Density-matrix bounds for PSiP⁻ as P1–Si–P2 bends, (7e, 6o)

The model geometry is linear, with these bond lengths in Å: each Si–P 2.04. From there the angle P1–Si–P2 is set to θ = 90°, 105°, 120°, 135°, 150°, 165° and 180°. At each point H is the Coulomb Hamiltonian of 7 electrons in the 6 natural orbitals of a ²B₂ CASSCF/def2-SVP solution, with 19 inner orbitals (9 a₁, 1 a₂, 2 b₁, 7 b₂) kept full. The orbitals are instead those of ²A₁ at 90°. This finite model is defined by its integrals in double precision, and its lower bounds say nothing about the continuum.

Orbitals at 165° (C2v labels; main atomic weights):
1 (b₁): π(Si–P); P 3p 57%, Si 3p 43%
2 (a₂): nonbonding π; P 3p 98%
3 (a₁): in-plane π(Si–P); P 3p 51%, Si 3p 47%
4 (b₂): nonbonding; P 3p 98%
5 (a₁): in-plane π*(Si–P); P 3p 49%, Si 3p 48%
6 (b₁): π*(Si–P); Si 3p 57%, P 3p 42%

E(θ) is H's lowest doublet eigenvalue, in millihartree (mEh) from −970.054 hartree. The correlation energy will mean its depth below Φ, the high-spin determinant of these orbitals with most weight in that state. How do the lower bounds hold up along this path, and what do they prove about its shape?

Energy bounds are rounded outwards (lower ones down, upper ones up). The gaps and percentages that follow come from the printed numbers.

⟨H⟩ is linear in the one- and two-electron density matrices (the moments), so its minimum under conditions that every state obeys is a lower bound, here certified in interval arithmetic. The minimizing moments are called the optimum. With annihilators a, occupations n = a†a and their total N, ⟨B†B⟩ ≥ 0 for any linear combination B of monomials aa (D), a†a† (Q) or a†a (G). For aaa (T1) or a†aa (T2), the three-electron terms cancel in ⟨B†B + BB†⟩ ≥ 0. With S_z = S = 1/2, the sum rules are ⟨X(N↑ − 4)⟩ = ⟨X(N↓ − 3)⟩ = ⟨XS₊⟩ = 0 for X = 1 or a†a.

Full CI gives the trial state Ψ, which is numerically exact, so the gaps below are the lower bounds' own slack.
θ | state | natural occupations | weight of Φ | correlation energy | E ≤
90° | ²A₁ | 1.97 1.93 1.90 0.99 0.13 0.08 | 0.89 | 53.6 | −10.220
105° | ²B₂ | 1.97 1.95 1.83 0.99 0.18 0.08 | 0.83 | 67.0 | −4.176
120° | ²B₂ | 1.97 1.95 1.84 1.00 0.16 0.07 | 0.85 | 66.1 | −30.336
135° | ²B₂ | 1.97 1.96 1.85 1.01 0.14 0.07 | 0.86 | 64.7 | −46.200
150° | ²B₂ | 1.97 1.96 1.87 1.01 0.12 0.07 | 0.87 | 62.8 | −55.742
165° | ²B₂ | 1.97 1.95 1.89 1.02 0.10 0.07 | 0.88 | 60.9 | −60.672
180° | ²B₂ | 1.97 1.95 1.89 1.02 0.09 0.08 | 0.89 | 60.0 | −62.107

Lower bounds, with each gap as a share of the correlation energy:
θ | DQ | DQG | DQG+T1 | DQG+T1+T2
90° | −221 (393%) | −22.28 (23%) | −16.83 (12%) | −11.839 (3.0%)
105° | −209 (306%) | −20.54 (24%) | −12.47 (12%) | −6.101 (2.9%)
120° | −227.5 (298%) | −43.50 (20%) | −37.48 (11%) | −31.709 (2.1%)
135° | −241.1 (301%) | −58.62 (19%) | −53.03 (11%) | −47.553 (2.1%)
150° | −248.3 (307%) | −67.90 (19%) | −62.55 (11%) | −57.171 (2.3%)
165° | −252.0 (314%) | −72.39 (19%) | −67.44 (11%) | −62.112 (2.4%)
180° | −253.6 (319%) | −73.48 (19%) | −68.73 (11%) | −63.486 (2.3%)
mean seconds | 0.06 | 0.1 | 0.2 | 1.0

Next is the DQG optimum, uncertified. An eigenvalue is the least value of a condition's mean square over B with coefficients of norm 1 (– if above −10⁻⁵). At every point another doublet is so close that the optimum may resemble a mixture of states.
θ | DQG gap | largest difference from Ψ's occupations | T1 eigenvalue | T2 eigenvalue | gap closed by T1
90° | 12.06 | 0.34 | −0.026 | −0.043 | 45%
105° | 16.364 | 0.20 | −0.043 | −0.053 | 49%
120° | 13.164 | 0.17 | −0.027 | −0.041 | 46%
135° | 12.42 | 0.26 | −0.027 | −0.035 | 45%
150° | 12.158 | 0.35 | −0.028 | −0.030 | 44%
165° | 11.718 | 0.41 | −0.027 | −0.027 | 42%
180° | 11.373 | 0.43 | −0.026 | −0.026 | 42%

At 105°, where the DQG gap is largest in mEh, Ψ has the leading weights |222100⟩ 0.834, |221110⟩ 0.067, |220120⟩ 0.040 (digits are occupations of that point's natural orbitals, in order). The DQG optimum violates T2, for example on orbitals 3 [in-plane π(Si–P)], 4 [nonbonding] and 5 [in-plane π*(Si–P)]. Take B₁ = a†₅↑a₄↓a₃↓ and B₂ = a†₄↑a₅↓a₃↓ (braces are anticommutators).
rounded mean of | Ψ | DQG
{B₁†, B₁} = n₃↓n₄↓(1−n₅↑) + (1−n₃↓)(1−n₄↓)n₅↑ = n₅↑ + n₃↓n₄↓ − n₃↓n₅↑ − n₄↓n₅↑ | 0.045 | 0.100
{B₂†, B₂} = n₃↓(1−n₄↑)n₅↓ + (1−n₃↓)n₄↑(1−n₅↓) | 0.009 | −0.006
{B₁†, B₂} = −[n₃↓ + (1−n₃↓)]a†₄↑a†₄↓a₅↓a₅↑ = −a†₄↑a†₄↓a₅↓a₅↑ | 0.001 | 0.054
The last column's −0.006 for B₂ is already impossible, and the cross term makes it worse. For B = B₁ − 2B₂, ⟨B†B + BB†⟩ = 0.100 − 4×0.006 − 4×0.054 = −0.140, against 0.077 in Ψ. Alone, this 2×2 block gives E ≥ −20.09, closing 2.7% of the gap.

That optimum also violates T1, for example on orbitals 1 [π(Si–P)], 2 [nonbonding π] and 6 [π*(Si–P)]. For B = a₆↓a₂↓a₁↓, {B†, B} = n₁↓n₂↓n₆↓ + (1−n₁↓)(1−n₂↓)(1−n₆↓) = 1 − n₁↓ − n₂↓ − n₆↓ + n₁↓n₂↓ + n₁↓n₆↓ + n₂↓n₆↓ has the mean 0.002 in Ψ, but −0.020 in that optimum. Alone, this inequality gives E ≥ −20.11, closing 2.6% of the gap.

At 165°, Ψ has the leading weights |222100⟩ 0.882, |221110⟩ 0.044, |211201⟩ 0.020. The DQG optimum violates T1, for example on orbitals 1 [π(Si–P)], 2 [nonbonding π] and 6 [π*(Si–P)]. For B = a₆↓a₂↓a₁↓, {B†, B} = n₁↓n₂↓n₆↓ + (1−n₁↓)(1−n₂↓)(1−n₆↓) = 1 − n₁↓ − n₂↓ − n₆↓ + n₁↓n₂↓ + n₁↓n₆↓ + n₂↓n₆↓ has the mean 0.001 in Ψ, but −0.024 in that optimum. Alone, this inequality gives E ≥ −71.87, closing 4.4% of the gap.

That optimum also violates T2, for example on orbitals 1 [π(Si–P)], 2 [nonbonding π], 3 [in-plane π(Si–P)], 5 [in-plane π*(Si–P)] and 6 [π*(Si–P)]. Take B₁ = a†₃↓a₂↓a₁↓ and B₂ = a†₅↓a₆↓a₂↓.
rounded mean of | Ψ | DQG
{B₁†, B₁} = n₁↓n₂↓(1−n₃↓) + (1−n₁↓)(1−n₂↓)n₃↓ = n₃↓ + n₁↓n₂↓ − n₁↓n₃↓ − n₂↓n₃↓ | 0.071 | 0.031
{B₂†, B₂} = n₂↓(1−n₅↓)n₆↓ + (1−n₂↓)n₅↓(1−n₆↓) | 0.012 | −0.001
{B₁†, B₂} = −[n₂↓ + (1−n₂↓)]a†₁↓a†₅↓a₆↓a₃↓ = −a†₁↓a†₅↓a₆↓a₃↓ | 0.014 | 0.024
The last column's −0.001 for B₂ is already impossible, and the cross term makes it worse. For B = B₁ − B₂, ⟨B†B + BB†⟩ = 0.031 − 0.001 − 2×0.024 = −0.018, against 0.055 in Ψ. Alone, this 2×2 block gives E ≥ −72.27, closing 1.0% of the gap.

At 180°, Ψ has the leading weights |222100⟩ 0.887, |221110⟩ 0.041, |211201⟩ 0.022. The DQG optimum violates T1, for example on orbitals 1 [π(Si–P)], 2 [nonbonding π] and 6 [π*(Si–P)]. For B = a₆↓a₂↓a₁↓, {B†, B} = n₁↓n₂↓n₆↓ + (1−n₁↓)(1−n₂↓)(1−n₆↓) = 1 − n₁↓ − n₂↓ − n₆↓ + n₁↓n₂↓ + n₁↓n₆↓ + n₂↓n₆↓ has the mean 0.001 in Ψ, but −0.024 in that optimum. Alone, this inequality, the better of two tried, gives E ≥ −72.97, closing 4.5% of the gap.

One point's lower bound and another's upper bound enclose E(105°) − E(180°), which the trial energies put at 57.931.
conditions | at least | at most | width over that
DQG | −20.54 − (−62.107) = 41.567 | −4.176 − (−73.48) = 69.304 | 48%
DQG+T1 | −12.47 − (−62.107) = 49.637 | −4.176 − (−68.73) = 64.554 | 26%
DQG+T1+T2 | −6.101 − (−62.107) = 56.006 | −4.176 − (−63.486) = 59.31 | 5.7%
Even the last rung cannot show that 180° is lower than 165°.